The scattering length of the finite-range potential 3 − r² in the s wave, bounded by its Born series

In the continuum in three dimensions, H = −∇² + g v(r) (ħ = 1, mass ½), with v(r) = 3 − r² for r < 1 and v = 0 beyond. At zero energy and ℓ = 0 the radial function R approaches 1 − a/r. How tightly do N Born terms confine a at g = −0.8 and g = 3, and what changes with ℓ = 1?

Bounds are rounded outwards (lower ones down, upper ones up), as is the limit on the eigenvalues x, but coefficients in formulas go to the nearest. Percentages, except shares of μ, come from the printed numbers.

Expand R = Σ(−g)ⁿfₙ from the free solution f₀ = 1. Later orders are bounded and solve −fₙ₊₁″ − 2fₙ₊₁′/r = v fₙ with fₙ₊₁′(1) = −fₙ₊₁(1). Then a = m₀g − m₁g² + m₂g³ − …, with mₙ = fₙ₊₁(1).

v f₀ = 3 − r²
f₁ = 5/4 − r²/2 + r⁴/20
m₀ = 4/5 = 0.8
v f₁ = 15/4 − 11r²/4 + 13r⁴/20 − r⁶/20
f₂ = 619/480 − 5r²/8 + 11r⁴/80 − 13r⁶/840 + r⁸/1440
m₁ = 248/315 ≈ 0.7873016
v f₂ = 619/160 − 1519r²/480 + 83r⁴/80 − 103r⁶/560 + 59r⁸/3360 − r¹⁰/1440
f₃ = 783127/604800 − 619r²/960 + 1519r⁴/9600 − 83r⁶/3360 + 103r⁸/40320 − 59r¹⁰/369600 + r¹²/224640
m₂ = 59008/75075 ≈ 0.7859873
m₃ = 45132544/57432375, m₄ ≈ 0.7858206, m₅ ≈ 0.7858185

These are moments of a positive measure μ on the eigenvalues x of the Birman–Schwinger kernel K = √v (−∇²)⁻¹ √v, and a = ∫ g dμ/(1 + gx). Here Tr K = 5/4 = 1.25 and Tr K² = 61/60 ≈ 1.0167, which exceeds each x², so 0 < x < 1/0.99. For g > −0.99, Jensen's inequality for dμ shows that (4g/5)/(1 + 62g/63) is below a for repulsion and above it for attraction. For x dμ it gives a ≤ 4g/5 − (248g²/315)/(1 + 22128g/22165). For (1 − 0.99x)dμ, whose mean is (m₁ − 0.99m₂)/(m₀ − 0.99m₁) = 2348/5265, it gives a ≥ (1053g/28588)/(1 + 2348g/5265) + (109087g/142940)/(1 + 100g/99). With m₀m₂ − m₁² = 634688/70945875, m₀m₃ − m₁m₂ ≈ 0.0098613 and m₁m₃ − m₂² ≈ 0.00091541, the two-point Gauss rule sharpens the first formula to (4g/5 + 0.0945438g²)/(1 + 929184g/842945 + 0.102326g²). Decimals are shown rounded, while these formulas, the Born sums and the bounds use unrounded ones. The tables use such rules for N moments, fixing nodes at the ends of the range as needed (Radau, Lobatto), and gaps are relative to a as found by direct integration.

At g = −0.8 the sector has no bound state, since 0.8 < 0.99:
N | Born sum | lower | upper | gap
1 | −0.6400 | −3.34 | −0.64 | 86%
2 | −1.144 | −3.27 | −3.00 | 8.6%
3 | −1.546 | −3.228 | −3.142 | 2.7%
4 | −1.868 | −3.184 | −3.15553 | 0.90%
5 | −2.126 | −3.15618 | −3.1556596 | 0.016%
6 | −2.332 | −3.155678 | −3.155663269 | 0.00047%
Direct integration (uncertified) gives −3.155663292, so the four-term sum misses by 41% and the Gauss rule by 0.0042%.

At g = 3 the series diverges, its radius being below m₀/m₁ ≈ 1.016:
N | Born sum | lower | upper | gap
1 | 2.400 | 0.595 | 2.40 | 290%
2 | −4.686 | 0.607 | 0.642 | 5.6%
3 | 16.54 | 0.6153 | 0.6264 | 1.8%
4 | −47.12 | 0.62184 | 0.6248 | 0.48%
5 | 143.8 | 0.621869 | 0.6219516 | 0.013%
6 | −429.0 | 0.62194144 | 0.6219488 | 0.0012%
Direct integration (uncertified) gives 0.62194163, so the upper bound has 97% of the slack at N = 4. The hard sphere's a ≤ 1 beats the upper bound up to N = 1.

With ℓ = 1, R approaches r − a/r², R/r = Σ(−g)ⁿfₙ, f₀ = 1 and −fₙ₊₁″ − 4fₙ₊₁′/r = v fₙ with fₙ₊₁′(1) = −3fₙ₊₁(1):
v f₀ = 3 − r²
f₁ = 5/12 − 3r²/10 + r⁴/28
m₀ = 16/105 ≈ 0.1523810
v f₁ = 5/4 − 79r²/60 + 57r⁴/140 − r⁶/28
f₂ = 1207/10080 − r²/8 + 79r⁴/1680 − 19r⁶/2520 + r⁸/2464
m₁ = 8/231 ≈ 0.03463203
v f₂ = 1207/3360 − 4987r²/10080 + 149r⁴/560 − 39r⁶/560 + 971r⁸/110880 − r¹⁰/2464
f₃ = 68309/2217600 − 1207r²/33600 + 4987r⁴/282240 − 149r⁶/30240 + 39r⁸/49280 − 971r¹⁰/14414400 + r¹²/443520
m₂ = 39488/4729725 ≈ 0.008348900
m₃ ≈ 0.002038922
Now Tr K = 5/12 ≈ 0.41667 and Tr K² = 83/1260 ≈ 0.065873, so 0 < x < 1/3.8. For g > −3.8, (8775g/197857)/(1 + 8591g/61425) + 0.108031g/(1 + 5g/19) ≤ a ≤ 16g/105 − (8g²/231)/(1 + 4936g/20475). At g = −0.8 that is −0.149422 ≤ a ≤ −0.149365, around the integrated −0.14938267, a gap of 0.038% instead of 2.7%. The Gauss rule (16g/105 + 0.0104604g²)/(1 + 0.295919g + 0.0124648g²) gives a ≤ −0.14938253. Numerically, the largest x is 1/4.077 instead of 1/1.000, and its share of μ 91% instead of 98%.